Ground-state bootstrap of a soft mode with three components

On the whole of ℝ³, with ħ = 1, H = ½(p_x² + p_y² + p_z²) + V and
  V = −(x² + y² + z²) + 0.25(x² + y² + z²)² + (x²y² + x²z² + y²z²) + 0.1(x² + y² + z²)³.
Bound the ground energy E₀ on both sides.

Bounds, including derived ones, are rounded outwards (lower ones down, upper ones up). Widths and growth factors come from the printed numbers, and keep two significant digits.

Expanded, V = 0.1x⁶ + 0.3x⁴y² + 0.3x⁴z² + 0.3x²y⁴ + 0.6x²y²z² + 0.3x²z⁴ + 0.1y⁶ + 0.3y⁴z² + 0.3y²z⁴ + 0.1z⁶ + 0.25x⁴ + 1.5x²y² + 1.5x²z² + 0.25y⁴ + 1.5y²z² + 0.25z⁴ − x² − y² − z². The ground state is invariant under z → −z, y → −y, x → −x, (y, z) → (z, y) and (x, y) → (y, x). The partial derivatives of V are
  V_x = 0.6x⁵ + 1.2x³y² + 1.2x³z² + 0.6xy⁴ + 1.2xy²z² + 0.6xz⁴ + x³ + 3xy² + 3xz² − 2x
  V_y = 0.6x⁴y + 1.2x²y³ + 1.2x²yz² + 0.6y⁵ + 1.2y³z² + 0.6yz⁴ + 3x²y + y³ + 3yz² − 2y
  V_z = 0.6x⁴z + 1.2x²y²z + 1.2x²z³ + 0.6y⁴z + 1.2y²z³ + 0.6z⁵ + 3x²z + 3y²z + z³ − 2z
Stationarity, ⟨[H, O]⟩ = 0, gives
  O = xp_x: ⟨p_x²⟩ = 0.6⟨x⁶⟩ + 1.2⟨x⁴y²⟩ + 1.2⟨x⁴z²⟩ + 0.6⟨x²y⁴⟩ + 1.2⟨x²y²z²⟩ + 0.6⟨x²z⁴⟩ + ⟨x⁴⟩ + 3⟨x²y²⟩ + 3⟨x²z²⟩ − 2⟨x²⟩
So E₀ = ⟨ε⟩, with ε = 0.4x⁶ + 1.2x⁴y² + 1.2x⁴z² + 1.2x²y⁴ + 2.4x²y²z² + 1.2x²z⁴ + 0.4y⁶ + 1.2y⁴z² + 1.2y²z⁴ + 0.4z⁶ + 0.75x⁴ + 4.5x²y² + 4.5x²z² + 0.75y⁴ + 4.5y²z² + 0.75z⁴ − 2x² − 2y² − 2z².

Every state has ⟨O†O⟩ ≥ 0, and the ground state also has ⟨O†[H, O]⟩ ≥ 0, as O cannot lower its energy. For O = ∂_x + W, with a polynomial W, these are ⟨P⟩ ≥ 0 and ⟨N⟩ ≥ 0, where
  P = xV_x + W² − W_x, N = ½V_xx − 2WV_x + 0.5|∇W|², and likewise in the other variables.

From below:
  O = ∂_x + 0.85x + 0.21x³ + 0.56xy² + 0.56xz²: P₁ = 0.6441x⁶ + 1.4352x⁴y² + 1.4352x⁴z² + 0.9136x²y⁴ + 1.8272x²y²z² + 0.9136x²z⁴ + 1.357x⁴ + 3.952x²y² + 3.952x²z² − 1.9075x² − 0.56y² − 0.56z² − 0.85
  O = ∂_y + 0.85y + 0.56x²y + 0.21y³ + 0.56yz²: P₂ = 0.9136x⁴y² + 1.4352x²y⁴ + 1.8272x²y²z² + 0.6441y⁶ + 1.4352y⁴z² + 0.9136y²z⁴ + 3.952x²y² + 1.357y⁴ + 3.952y²z² − 0.56x² − 1.9075y² − 0.56z² − 0.85
  O = ∂_z + 0.85z + 0.56x²z + 0.56y²z + 0.21z³: P₃ = 0.9136x⁴z² + 1.8272x²y²z² + 1.4352x²z⁴ + 0.9136y⁴z² + 1.4352y²z⁴ + 0.6441z⁶ + 3.952x²z² + 3.952y²z² + 1.357z⁴ − 0.56x² − 0.56y² − 1.9075z² − 0.85
  ε − 0.5P₁ − 0.5P₂ − 0.5P₃ = 0.07795x⁶ + 0.0256x⁴y² + 0.0256x⁴z² + 0.0256x²y⁴ − 0.3408x²y²z² + 0.0256x²z⁴ + 0.07795y⁶ + 0.0256y⁴z² + 0.0256y²z⁴ + 0.07795z⁶ + 0.0715x⁴ + 0.548x²y² + 0.548x²z² + 0.0715y⁴ + 0.548y²z² + 0.0715z⁴ − 0.48625x² − 0.48625y² − 0.48625z² + 1.275
This equals 0.92 + Σ vᵀGv, where the positive pivots of G's Gaussian elimination show that it is a sum of squares:
  v = (z², y², x², 1), G = [0.2287, 0.228, 0.228, −0.283025; 0.228, 0.2287, 0.228, −0.283025; 0.228, 0.228, 0.2287, −0.283025; −0.283025, −0.283025, −0.283025, 0.355], pivots ≈ 0.23, 0.0014, 0.0010, 0.0040
  v = (xz², xy², x³, x), G = [0.0714, −0.0568, −0.0229, 0.023; −0.0568, 0.0714, −0.0229, 0.023; −0.0229, −0.0229, 0.07795, −0.0786; 0.023, 0.023, −0.0786, 0.0798], pivots ≈ 0.071, 0.026, 0.0061, 5.3×10⁻⁴
  v = (yz², y³, x²y, y), G = [0.0714, −0.0229, −0.0568, 0.023; −0.0229, 0.07795, −0.0229, −0.0786; −0.0568, −0.0229, 0.0714, 0.023; 0.023, −0.0786, 0.023, 0.0798], pivots ≈ 0.071, 0.071, 0.0023, 5.3×10⁻⁴
  v = (z³, y²z, x²z, z), G = [0.07795, −0.0229, −0.0229, −0.0786; −0.0229, 0.0714, −0.0568, 0.023; −0.0229, −0.0568, 0.0714, 0.023; −0.0786, 0.023, 0.023, 0.0798], pivots ≈ 0.078, 0.065, 0.0023, 5.3×10⁻⁴
Hence E₀ ≥ 0.92.

From above:
  O = ∂_x + 3.1x: N₄ = −3.72x⁶ − 7.44x⁴y² − 7.44x⁴z² − 3.72x²y⁴ − 7.44x²y²z² − 3.72x²z⁴ − 4.7x⁴ − 16.8x²y² − 16.8x²z² + 0.3y⁴ + 0.6y²z² + 0.3z⁴ + 13.9x² + 1.5y² + 1.5z² + 3.805
  O = ∂_y + 3.1y: N₅ = −3.72x⁴y² − 7.44x²y⁴ − 7.44x²y²z² − 3.72y⁶ − 7.44y⁴z² − 3.72y²z⁴ + 0.3x⁴ − 16.8x²y² + 0.6x²z² − 4.7y⁴ − 16.8y²z² + 0.3z⁴ + 1.5x² + 13.9y² + 1.5z² + 3.805
  O = ∂_z + 3.1z: N₆ = −3.72x⁴z² − 7.44x²y²z² − 7.44x²z⁴ − 3.72y⁴z² − 7.44y²z⁴ − 3.72z⁶ + 0.3x⁴ + 0.6x²y² − 16.8x²z² + 0.3y⁴ − 16.8y²z² − 4.7z⁴ + 1.5x² + 1.5y² + 13.9z² + 3.805
  −ε − 0.13N₄ − 0.13N₅ − 0.13N₆ = 0.0836x⁶ + 0.2508x⁴y² + 0.2508x⁴z² + 0.2508x²y⁴ + 0.5016x²y²z² + 0.2508x²z⁴ + 0.0836y⁶ + 0.2508y⁴z² + 0.2508y²z⁴ + 0.0836z⁶ − 0.217x⁴ − 0.21x²y² − 0.21x²z² − 0.217y⁴ − 0.21y²z² − 0.217z⁴ − 0.197x² − 0.197y² − 0.197z² − 1.48395
This equals −2.13 + Σ vᵀGv:
  v = (z², y², x², 1), G = [0.131, 0.141, 0.141, −0.2835; 0.141, 0.153, 0.153, −0.307; 0.141, 0.153, 0.155, −0.308; −0.2835, −0.307, −0.308, 0.64605], pivots ≈ 0.13, 0.0012, 0.0020, 0.029
  v = (x³, x), G = [0.0836, −0.186; −0.186, 0.419], pivots ≈ 0.084, 0.0052
  v = (y³, x²y, y), G = [0.0836, 0.1254, −0.185; 0.1254, 0.2508, −0.258; −0.185, −0.258, 0.417], pivots ≈ 0.084, 0.063, 0.0015
  v = (z³, x²z + y²z, z), G = [0.0836, 0.1254, −0.174; 0.1254, 0.2508, −0.246; −0.174, −0.246, 0.37], pivots ≈ 0.084, 0.063, 0.0043
Hence E₀ ≤ 2.13.

Give weight 1 to x, y and z and weight 3 to each momentum. Both conditions, for all O up to a total weight, and stationarity, for products of two such O, form a semidefinite program in the moments. Its least and greatest ⟨H⟩ bound E₀, and its duals are checked exactly. The width between the bounds is relative to the zero-point energy, E₀ − min V ≈ 1.80.

constraints | free moments | lower | upper | width | seconds
⟨V⟩ with position moments only | 6 | −0.6677 | none | — | 0.06
weight 3, without ⟨O†[H, O]⟩ ≥ 0 | 6 | 0.92 | none | — | 0.1
weight 3 (23 operators) | 8 | 0.92 | 1.93 | 0.56 | 0.1
weight 4 (47 operators) | 16 | 1.118 | 1.177 | 0.033 | 0.3
weight 5 (86 operators) | 26 | 1.12804 | 1.1312 | 0.0018 | 0.5
weight 6 (150 operators) | 40 | 1.128673 | 1.12884 | 9.3×10⁻⁵ | 1
weight 7 (249 operators) | 61 | 1.12869557 | 1.12869576 | 1.1×10⁻⁷ | 3

Trial states give E₀ ≤ 1.196 (Hartree product) and E₀ ≤ 1.12869580 (24 oscillator states a variable). The bootstrap's upper bound passes the first at weight 4.

With constraints left out at weight 5, each bound's distance from the opposite end of the best interval, [1.12869557, 1.12869576], grows by the factor in brackets:

restriction | lower | upper
momenta appear in no product | 1.1211 (×12) | 1.69 (×220)
no O above weight 3 mixes variables | 1.090 (×59) | 1.67 (×220)
⟨O†O⟩ only without momenta | 0.33 (×1200) | 1.41 (×110)
⟨O†[H, O]⟩ ≥ 0 only to weight 4, stationarity kept | 1.1243 (×6.7) | 1.1353 (×2.6)
⟨O†O⟩ only to weight 4 | 1.1236 (×7.8) | 1.167 (×15)

The same constraints bound other means. The further columns are uncertified.

mean of | certified at weight 5 | a loose optimum at weight 3, without ⟨O†[H, O]⟩ ≥ 0 | Hartree product state
x² | [0.3361, 0.3387] | 0.4196 | 0.32
x²y² | [0.09612, 0.09688] | 0.044 | 0.10
x⁴ | [0.3095, 0.3137] | 0.4402 | 0.27
p_x² | [0.7899, 0.7921] | 0.79 | 0.81

The loose optimum has ⟨x⁴⟩/⟨x²⟩² = 2.50, while the true ratio is in [2.697, 2.778]. O = x − 0.06x³ − 0.11xy² − 0.11xz² has zero mean, ⟨O[H, O]⟩ ≤ 0.384 and ⟨O²⟩ ≥ 0.2625, so E₁ − E₀ ≤ 1.463 (diagonalization gives 1.452). The harmonic approximation min V + ½Σω, with min V ≈ −0.668 and ω ≈ 1.53, 1.53, 2.38, gives 2.052, which is provably too high.